Barta bounds for the 3dπ level of Be³⁺ beside an antiproton at R = 6

An electron in ℝ³ has H = −½Δ − 4/r_A + 1/r_B in atomic units, with A and B fixed 6 apart. With ξ = (r_A+r_B)/6 and η = (r_B−r_A)/6, 3dπ is ρe^(iφ)f(ξ)g(η), in cylindrical ρ and φ, where f has no node and g has one node. We enclose its energy E without any integral.

Bounds are rounded outwards (lower ones down, upper ones up). Gaps come from the printed bounds.

For E = −(1/18)p², 2r_Ar_B(H−E) acts on fg as the sum of
X = −(ξ²−1)∂² − 4ξ∂ + p²(ξ²−1) − 18ξ and Y = −(1−η²)∂² + 4η∂ + p²(1−η²) − 30η.
X's lowest eigenvalue α and Y's second β grow with p and cancel at 3dπ, so α + β ≥ 0 at some p proves E ≥ −(1/18)p². Barta's inequality, applied between the nodes, keeps them within the ranges of Xf/f and Yg/g for trial functions with the right numbers of nodes. These ratios have poles unless Xf and Yg vanish at the nodes.

From below, take p = 3.56, t = (ξ−1)/(ξ+1) in [0,1), and f = (ξ+1)^(0.529) e^(−3.56ξ)h(t). Then Xf/f has the term (7.12×2.529 − 18)ξ ≥ 0.00648, and the rest is −4.8245 − 0.8088t − [t(1−t)²h″ + (2 − 15.182t − 1.058t²)h′]/h. Put h = exp(∫v dt) with v = 0.052. That makes the rest
−4.9285 − 0.0221t + 0.0604t² − 0.0027t³,
whose turning and end values are −4.9285 at t = 0, −4.9305 at 0.19 and −4.8928 at 1. Adding the ξ term's 0.00648, α ≥ −4.925.
Put g = (η−0.786)exp(∫v dη) with v = ℓ + (η−0.786)(−0.36 + 0.143η), where ℓ ≈ 4.1130 has the least degree that makes Yg vanish at 0.786. Then Yg/g = 12.6736 − 30η − 12.6736η² − (1−η²)(18.8520 − 3.8673η + 1.4804η² − 0.1351η³ + 0.0204η⁴) + 4η(4.3959 − 0.4724η + 0.143η²) − (−11.1856 − 7.9400η + 0.72η² − 0.286η³), the last bracket coming from differentiating the factor (η−0.786). That is
5.0073 − 0.6090η + 2.0884η² − 2.8742η³ + 1.4600η⁴ − 0.1351η⁵ + 0.0204η⁶,
whose turning and end values are 12.1943 at η = −1, 4.9461 at 0.27, 4.9533 at 0.54, 4.9433 at 0.85 and 4.9578 at 1. So β ≥ 4.943, α + β ≥ 0.018, and E ≥ −(1/18)(3.56)² ≥ −0.7041. Here and below, coefficients are shown rounded, but each step and value uses the exact ones.

From above, take p = 3.531, and f = (ξ+1)^(0.5488) e^(−3.531ξ)h(t). Then Xf/f has the term (7.062×2.5488 − 18)ξ ≤ −0.0003744, and the rest is −4.9732 − 0.8500t − [t(1−t)²h″ + (2 − 15.0264t − 1.0976t²)h′]/h. Put h = exp(∫v dt) with v = 0.0527. That makes the rest
−5.0786 − 0.0609t + 0.0634t² − 0.0028t³,
whose turning and end values are −5.0786 at t = 0, −5.0936 at 0.50 and −5.0789 at 1. Adding the ξ term's −0.0003744, α ≤ −5.079.
Put g = (η−0.7856)exp(∫v dη) with v = ℓ + (η−0.7856)(−0.7631 + 0.7429η), where ℓ ≈ 4.1041 has the least degree that makes Yg vanish at 0.7856. Then Yg/g = 12.4680 − 30η − 12.4680η² − (1−η²)(20.7775 − 11.1832η + 8.8023η² − 2.0010η³ + 0.5519η⁴) + 4η(4.7036 − 1.3467η + 0.7429η²) − (−11.9746 − 6.7225η + 1.5262η² − 1.4858η³)
= 3.6651 + 6.7202η − 7.4059η² − 4.7248η³ + 8.2504η⁴ − 2.0010η⁵ + 0.5519η⁶,
whose turning and end values are 5.0671 at η = −1, −0.7945 at −0.63, 5.0661 at 0.44, 4.7469 at 0.82 and 5.0560 at 1. So β ≤ 5.068, α + β ≤ −0.011, and E ≤ −(1/18)(3.531)² ≤ −0.6926.

At p = 3.56, α's floor −4.925 becomes −5.63 without the coefficient 0.052. At p = 3.56, β's floor 4.943 becomes −2.24 with the node 0.786 at 0.736, −8.40 with the node 0.786 at 0.836, 4.43 without the coefficient −0.36 and 4.82 without the coefficient 0.143. Without (ξ+1)^(0.529), Xf/f would fall like −3.76ξ and give no bound.

Tuning p, the nodes and the polynomials in the two exponents, of the listed degrees in t and η, gives these bounds on E. It starts from a fit to the finite-difference results below. The slack is how far the floors lie under α and β at the true p.
degrees | lower | upper | gap/(−E) | slack under α, β | time
0, 1 | −0.742 | −0.308 | 62% | 0.7, 0.4 | 70 ms
0, 2 | −0.730 | −0.633 | 14% | 0.7, 0.06 | 80 ms
1, 3 | −0.7032 | −0.6932 | 1.4% | 0.0004, 0.01 | 0.1 s
1, 4 | −0.7028 | −0.7006 | 0.31% | 0.0004, 0.003 | 0.2 s
2, 5 | −0.70270 | −0.70221 | 0.070% | 2×10⁻⁵, 0.0007 | 0.2 s
3, 7 | −0.702652 | −0.702618 | 0.0048% | <10⁻⁶, 8×10⁻⁵ | 0.3 s
4, 9 | −0.7026481 | −0.7026441 | 0.00057% | <10⁻⁶, 2×10⁻⁵ | 0.5 s

Finite differences, uncertified, give E ≈ −0.702647 and α = −β ≈ −4.942, with g vanishing at η ≈ 0.786.